Four strictly correlated electrons in a dot of 14 squares

In the continuous plane, the density ρ is constant on unit squares, listed with their lowest corners: A (2,0) 0.4, B (1,1) 0.3, C (2,1) 0.35, D (0,2) 0.15, E (1,2) 0.1, F (2,2) 0.1, G (3,2) 0.15, H (1,3) 0.35, J (2,3) 0.3, K (3,3) 0.2, L (0,4) 0.3, M (1,4) 0.4, P (2,4) 0.45, Q (3,4) 0.45. Pairs at distance d repel with w = 1/d. V is the least mean repulsion of any plan, a joint distribution of the 4 positions with density ρ.

Bounds on V are rounded outwards (lower ones down, upper ones up). Gaps come from the printed numbers.

With ∫rρ = (8.75, 12.6) and ∫r²ρ ≈ 70.667, the mean d² of a pair is at most (2/3)(70.667 − 235.323/4) ≈ 7.891, which would need a fixed centre of mass. As w is falling and convex in d², V ≥ 2.135.

A plan on cell centres becomes a continuous one, with the same distances, when all particles slide together across their cells. This one gives V ≤ 2.634:
probability | cells | d² | repulsion, rounded
0.05 | ABJM | 2, 9, 17, 5, 9, 2 | 0.7071 + 0.3333 + 0.2425 + 0.4472 + 0.3333 + 0.7071 = 2.7705
0.05 | AEKM | 5, 10, 17, 5, 4, 5 | 0.4472 + 0.3162 + 0.2425 + 0.4472 + 0.5000 + 0.4472 = 2.4003
0.05 | AEMQ | 5, 17, 17, 4, 8, 4 | 0.4472 + 0.2425 + 0.2425 + 0.5000 + 0.3536 + 0.5000 = 2.2858
0.1 | AFLP | 4, 20, 16, 8, 4, 4 | 0.5000 + 0.2236 + 0.2500 + 0.3536 + 0.5000 + 0.5000 = 2.3272
0.15 | AHKP | 10, 10, 16, 4, 2, 2 | 0.3162 + 0.3162 + 0.2500 + 0.5000 + 0.7071 + 0.7071 = 2.7966
0.15 | BGHP | 5, 4, 10, 5, 5, 2 | 0.4472 + 0.5000 + 0.3162 + 0.4472 + 0.4472 + 0.7071 = 2.8649
0.1 | BJMQ | 5, 9, 13, 2, 2, 4 | 0.4472 + 0.3333 + 0.2774 + 0.7071 + 0.7071 + 0.5000 = 2.9721
0.15 | CDMQ | 5, 10, 10, 5, 13, 4 | 0.4472 + 0.3162 + 0.3162 + 0.4472 + 0.2774 + 0.5000 = 2.3042
0.05 | CHLP | 5, 13, 9, 2, 2, 4 | 0.4472 + 0.2774 + 0.3333 + 0.7071 + 0.7071 + 0.5000 = 2.9721
0.15 | CJLQ | 4, 13, 10, 5, 2, 9 | 0.5000 + 0.2774 + 0.3162 + 0.4472 + 0.7071 + 0.3333 = 2.5812

For a lower bound, take any plan and round each coordinate up or down at random, independently and without bias, to a mesh of spacing h. That adds a variance of h²/6 on average, so if w″ ≤ κ the repulsion rises by at most κh²/6 for each pair and axis, or 2κh² in all. Lowering 1/d to (3c² − d²)/(2c³) for d < c makes κ = 2/c³. Whatever the plan, each cell's weight goes equally to its corners, giving node occupations m. So for any potential u on the nodes, the rounded plan costs at least the mesh bound, Σmu + min(repulsion − Σu), minimized over all their configurations. For h = 1 and c = 2.5, with an optimal u rounded:
y = 0, x = 2, 3: m = 0.1, 0.1; u = 0.028, 0
y = 1, x = 1, 2, 3: m = 0.075, 0.2625, 0.1875; u = 0.169, 0.261, 0.226
y = 2, x = 0, 1, 2, 3, 4: m = 0.0375, 0.1375, 0.2125, 0.15, 0.0375; u = 0.152, 0.409, 0.517, 0.472, 0.221
y = 3, x = 0, 1, 2, 3, 4: m = 0.0375, 0.15, 0.2125, 0.1875, 0.0875; u = 0.236, 0.518, 0.675, 0.601, 0.356
y = 4, x = 0, 1, 2, 3, 4: m = 0.075, 0.2625, 0.375, 0.35, 0.1625; u = 0.201, 0.49, 0.639, 0.567, 0.329
y = 5, x = 0, 1, 2, 3, 4: m = 0.075, 0.175, 0.2125, 0.225, 0.1125; u = 0.113, 0.313, 0.438, 0.382, 0.194
Rounded down, Σmu is 1.6504 and the minimum is 0.5794, with particles at (2, 2), (2, 2), (1, 5) and (4, 5).

Finer meshes, with upper bounds from sliding plans across cells of side h (the best of which stands for V in gap/V), give
h | nodes | c | mesh bound | 2κh², rounded up | V ≥ | V ≤ | gap/V | time
1 | 25 | 2.5 | 2.229 | 0.256 | 1.973 | 2.634 | 27% | 0.06 s
1/2 | 77 | 2.1 | 2.370 | 0.108 | 2.262 | 2.497 | 9.5% | 1 s
1/3 | 157 | 1.9 | 2.418 | 0.065 | 2.353 | 2.477 | 5.0% | 19 s

Averages over the finest plan (uncertified):
one electron in | the others' centre | nearest neighbour
A, around (2.5, 0.5) | (2.1, 3.7) | 2.5
B, around (1.5, 1.5) | (2.4, 3.7) | 2.2
C, around (2.5, 1.5) | (2.0, 4.0) | 2.2
D, around (0.5, 2.5) | (2.6, 3.2) | 2.3
E, around (1.5, 2.5) | (2.6, 3.0) | 2.0
F, around (2.5, 2.5) | (2.0, 3.0) | 1.9
G, around (3.5, 2.5) | (1.8, 3.3) | 2.1
H, around (1.5, 3.5) | (2.5, 3.0) | 1.7
J, around (2.5, 3.5) | (2.1, 3.2) | 1.8
K, around (3.5, 3.5) | (1.9, 2.9) | 1.8
L, around (0.5, 4.5) | (2.6, 3.1) | 2.0
M, around (1.5, 4.5) | (2.4, 2.5) | 1.7
P, around (2.5, 4.5) | (2.1, 2.6) | 1.7
Q, around (3.5, 4.5) | (1.7, 2.9) | 1.8